The one-dimensional soft-Coulomb model of [He–H–H–H–H]³⁺

Three electrons on a continuous line repel by w(r) = 1/√(r² + 1), in atomic units. Fixed nuclei of charges 2, 1, 1, 1 and 1 at x = −5.25, −3.75, 0.25, 3.25 and 5.25 attract each with v(x) = −2/√((x + 5.25)² + 1) − 1/√((x + 3.75)² + 1) − 1/√((x − 0.25)² + 1) − 1/√((x − 3.25)² + 1) − 1/√((x − 5.25)² + 1). E is the lowest doublet, and E′ the second doublet. Nuclear repulsion is not included.

Bounds, including those on v, orbital energies and Onsager's cost, are rounded outwards (lower ones down, upper ones up). Gaps and the percentage recovered come from the printed numbers.

Cutting the line at ±12 with Neumann conditions can only lower E, and v ≥ −0.619 outside. With one, two or three electrons out there, their repulsion dropped and the rest bounded as below, the energy is at least −4.371 − 0.619 = −4.990, −2.542 − 2 × 0.619 = −3.780 or −3 × 0.619 = −1.857. So a lower bound for |x| < 12 holds on the whole line, up to −4.990.

At the nuclei, v(−5.25) = −2 − 1/√3.25 − 1/√31.25 − 1/√73.25 − 1/√111.25 = −2.945, v(−3.75) = −2/√3.25 − 1 − 1/√17 − 1/√50 − 1/√82 = −2.604, v(0.25) = −2/√31.25 − 1/√17 − 1 − 1/√10 − 1/√26 = −2.113, v(3.25) = −2/√73.25 − 1/√50 − 1/√10 − 1 − 1/√5 = −2.139 and v(5.25) = −2/√111.25 − 1/√82 − 1/√26 − 1/√5 − 1 = −1.943. Inside the cuts, orbitals 1 to 6 have energies of at least −2.542, −1.945, −1.882, −1.745, −1.470, −1.296. Dropping w gives E ≥ −2 × 2.542 − 1.945 = −7.029.

Onsager: w is positive definite, so the three electrons with countercharges 1, 0.7, 0.3, 0.5 and 0.3 at −5.25, −3.75, 0.25, 3.25 and 5.25 have energy ≥ 0, self-terms included. In place of their repulsion, v becomes −1/√((x + 5.25)² + 1) − 0.3/√((x + 3.75)² + 1) − 0.7/√((x − 0.25)² + 1) − 0.5/√((x − 3.25)² + 1) − 0.7/√((x − 5.25)² + 1), at a cost of ½(3 + 1² + 0.7² + 0.3² + 0.5² + 0.3²)w(0) + 0.7w(1.5) + 0.15w(2) + 0.15w(3) + 0.21w(4) + 0.09w(5) + 0.3w(5.5) + 0.35w(7) + 0.5w(8.5) + 0.21w(9) + 0.3w(10.5) ≤ 3.245. The new levels inside the cuts give E ≥ −2 × 1.133 − 1.090 − 3.245 = −6.601, recovering 43% of w's effect (about 1.00).

A preliminary trial state gives E ≤ −6.02. Bazley's inequality w ≥ P[P(w + c)⁻¹P]⁻¹P − c holds for any projection P and shift c > 0. If P keeps the orbital products with energy under the cutoff −6.02 + 3c, all others stay at or above −6.02, and a finite matrix gives the bound. Projected singly, the pairs in the orbitals (1,1,2), even or odd under exchange, would trade means for harmonic means:
pair | number | ⟨w⟩ | 1/⟨1/(w + 0.1)⟩ − 0.1
(1,1) even | 1 | 0.748 | 0.690
(1,2) odd | 1.5 | 0.218 − 0.014 ≈ 0.204 | 0.170
(1,2) even | 0.5 | 0.218 + 0.014 ≈ 0.232 | 0.175
First order is about −7.029 + 0.748 + 1.5 × 0.204 + 0.5 × 0.232 ≈ −5.859. The cutoff −5.72 keeps 26 doublets and gives −6.050. The best trial state's main configurations in the first eight orbitals have these uncertified weights.
orbitals | energy | in that matrix's lowest state | in the best trial state
(1,1,2) | −2 × 2.542 − 1.945 = −7.029 | 0.6969 | 0.6899
(1,1,3) | −2 × 2.542 − 1.882 = −6.966 | 0.2318 | 0.2241
(1,1,4) | −2 × 2.542 − 1.745 = −6.829 | 0.0597 | 0.0557
(2,3,3) | −1.945 − 2 × 1.882 = −5.709 | left out | 0.0053
(1,2,6) | −2.542 − 1.945 − 1.296 = −5.783 | 0.0028 | 0.0046
(1,2,5) | −2.542 − 1.945 − 1.470 = −5.957 | 0.0022 | 0.0029
(1,2,4) | −2.542 − 1.945 − 1.745 = −6.232 | 0.0021 | 0.0023
all others | – | 0.0045 | 0.0152

Rayleigh–Ritz with walls at ±12 gives upper bounds, and gaps are relative to w's effect, 1.00.
c | cutoff | Neumann states | lower | upper | gap | time
0.1 | −5.72 | 26 | −6.050 | −6.010 | 4.0% | 30 ms
0.3 | −5.12 | 70 | −6.0350 | −6.0261 | 0.89% | 40 ms
0.7 | −3.92 | 285 | −6.0306 | −6.0283 | 0.23% | 0.099 s
1.5 | −1.52 | 1391 | −6.02927 | −6.02894 | 0.033% | 0.99 s
So −6.02927 ≤ E ≤ −6.02894. The trial state has ⟨Σw⟩ ≈ 0.937 and largest natural occupations 1.977, 1.000, 0.021, 0.001, with 1.192, 0.796, 0.120, 0.616 and 0.276 electrons nearest to x = −5.25, −3.75, 0.25, 3.25 and 5.25.

The same method encloses the other state.
state | bound without w (inside the cuts) | main orbitals and weight | lower | upper | minus E
second doublet | −6.966 | (1,1,4), 64% | −5.77596 | −5.77563 | [0.25298, 0.25364]

Moving the five nuclei gives:
spacings | nuclear repulsion | that plus E | E′ − E
0.5, 3, 2, 1 | 5.1475 | [−2.0578, −2.0564] | [0.34385, 0.34568]
1, 3.5, 2.5, 1.5 | 4.1045 | [−2.4691, −2.4678] | [0.3300, 0.3326]
1.5, 4, 3, 2 | 3.344418 | [−2.68486, −2.68452] | [0.25298, 0.25364]
2, 4.5, 3.5, 2.5 | 2.8033 | [−2.7638, −2.7619] | [0.1973, 0.2009]
3, 5.5, 4.5, 3.5 | 2.1085 | [−2.7613, −2.7587] | [0.1256, 0.1311]
So along this path the total has a local minimum between (1.5, 4, 3, 2) and (3, 5.5, 4.5, 3.5).